21 + 12 unequal charges on the sphere S² with the Yukawa repulsion exp(−2r)/r

33 classical particles lie on the unit sphere in ℝ³: 21 of kind A with charge q = 1 and 12 of kind B with charge q = 4. A pair at chord distance r has the energy qq′ times exp(−2r)/r. Enclose the lowest total energy E₀.

Bounds are rounded outwards (lower ones down, upper ones up). Unless stated otherwise, gaps come from the printed bounds, and shares of the gap are rounded so that they add up.

Write exp(−2r)/r as f(t), with t = x·y = 1 − r²/2. The zonal polynomials of S² are P₁ = t, P₂ = (3t² − 1)/2, P₃ = (5t³ − 3t)/2, P₄ = (35t⁴ − 30t² + 3)/8, … By the addition theorem, Σ_ij z_i z_j P_k(t_ij) ≥ 0 for any weights z.

First take z = q. Then any h = Σ c_k P_k ≤ f with c₁, c₂, … ≥ 0 gives E₀ ≥ [4761c₀ − 213h(1)]/2, as Σq = 69 and Σq² = 213. That is the Delsarte–Yudin problem for M = 1587/71 ≈ 22.352 equal particles. If their low multipoles vanished, a particle's partners would have Σ t^j = M⟨t^j⟩ − 1, with the uniform average ⟨t^j⟩, that is −1, 6.4507, −1, 3.4704, −1, 2.1932, … The best h of degree m touches f at the nodes t of their Gauss or Radau rule, with weights w, and proves 106.5 Σ w f. The table skips some m, and uses the unrounded t and w.
m | t (w) | f(t) | lower bound
1 | −0.047 (21.35) | 0.03826 | 87
2 | −1 (5.3), 0.268 (16.05) | 0.009158, 0.07347 | 130.7
3 | −0.602 (10.53), 0.493 (10.83) | 0.01557, 0.1326 | 170.3
4 | −1 (2.31), −0.338 (10.7), 0.591 (8.34) | 0.009158, 0.02319, 0.1814 | 189.7
5 | −0.795 (5.65), −0.086 (9.18), 0.657 (6.52) | 0.01193, 0.03560, 0.2300 | 201.7
7 | −0.907 (2.69), −0.513 (5.95), 0.099 (7.25), 0.690 (5.46) | 0.01031, 0.01774, 0.05082, 0.2635 | 206.7

A single h touches f at the same t for all pairs, whatever their charges. Instead give pairs of the kinds a and b their own h_ab = c_ab + Σ G_k[a, b] P_k ≤ f. If the matrices G_k are positive semidefinite, each multipole term T_k = ½ Σ_ij q_i q_j G_k[a_i, a_j] P_k(t_ij) is nonnegative, and E is a constant plus Σ_pairs qq′(f − h_ab) + Σ T_k. A certificate of degree 4, checked in interval arithmetic, is
h_AA = 0.11253 + 0.251 P₁ + 0.2325 P₂ + 0.1715 P₃ + 0.0865 P₄
h_AB = 0.11065 + 0.2216 P₁ + 0.1926 P₂ + 0.1229 P₃ + 0.0504 P₄
h_BB = 0.10475 + 0.1957 P₁ + 0.1596 P₂ + 0.0893 P₃ + 0.0298 P₄
The G_k pass an exact positivity test, with determinants 1.4×10⁻⁵, 1.2×10⁻⁵, 0.00021, 3.8×10⁻⁵. The constant is qq′c_ab for each pair, less ½q² Σ_k G_k[a, a] for each particle:
E₀ ≥ 210 × 0.11253 + 1008 × 0.11065 + 1056 × 0.10475 − 10.5 × 0.7415 − 96 × 0.4744 = 192.45435.

Semidefinite programs give the best certificates. The middle columns are the dual optimum's nearest shell with at least 0.05 partners, as t (partners), and are uncertified.
degree | A around A | A around B | B around B | lower bound | seconds
1 | 0.014 (20) | −0.03 (21) | −0.075 (11) | 87 | 0.08
2 | 0.351 (15.97) | 0.291 (15.3) | 0.227 (8.43) | 131.3 | 0.1
4 | 0.703 (9.93) | 0.621 (6.83) | 0.528 (4.91) | 192.6 | 0.2
7 | 0.854 (4.71) | 0.737 (4.22) | 0.597 (3.74) | 216.21 | 0.3
10 | 0.879 (1.93) | 0.763 (5.44) | 0.594 (2.52) | 218.90 | 0.5
16 | 0.876 (1.52) | 0.77 (5.54) | 0.617 (1.74) | 219.557 | 0.99
24 | 0.875 (1.53) | 0.771 (5.53) | 0.617 (1.74) | 219.560 | 1.8

The best of 800 numerical descents (point group C1) has its nearest pairs in these ranges (up to four in a row).
pairs | t (partners) | energy of all such pairs
A around A | 0.9 to 0.85 (2.19), 0.7 (0.1), 0.62 to −0.71 (15.43), −0.78 to −0.92 (2.19) | 27.371
A around B | 0.8 to 0.68 (4.67), 0.54 to 0.32 (3.25), 0.17 to −0.97 (13.08) | 118.689
B around B | 0.65 to 0.57 (2.33), 0.33 to 0.11 (2.67), 0.03 (0.17), −0.11 to −0.2 (2) | 73.996
So 219.560 ≤ E₀ ≤ 220.056. Relative to the upper bound, the gap is 6.1% with a single h of degree 7, and with matrices 60% at degree 1, 40% at 2, 12% at 4, 1.7% at 7, 0.53% at 10, 0.23% at 16 and 0.23% at 24.

From unrounded values, the last gap comes from f − h on AB pairs (24%), T₃ (10%), f − h on BB pairs (9%), f − h on AA pairs (7%) and other terms, each no larger (50% in all). In the degree-24 certificate, the top eigenvectors of G₁, G₂, …, times the charges, weight a B 3.21, 2.91, 2.52, 2.06, 1.54, 0.99, 0.42, −0.17 times as much as an A, against the charge ratio 4.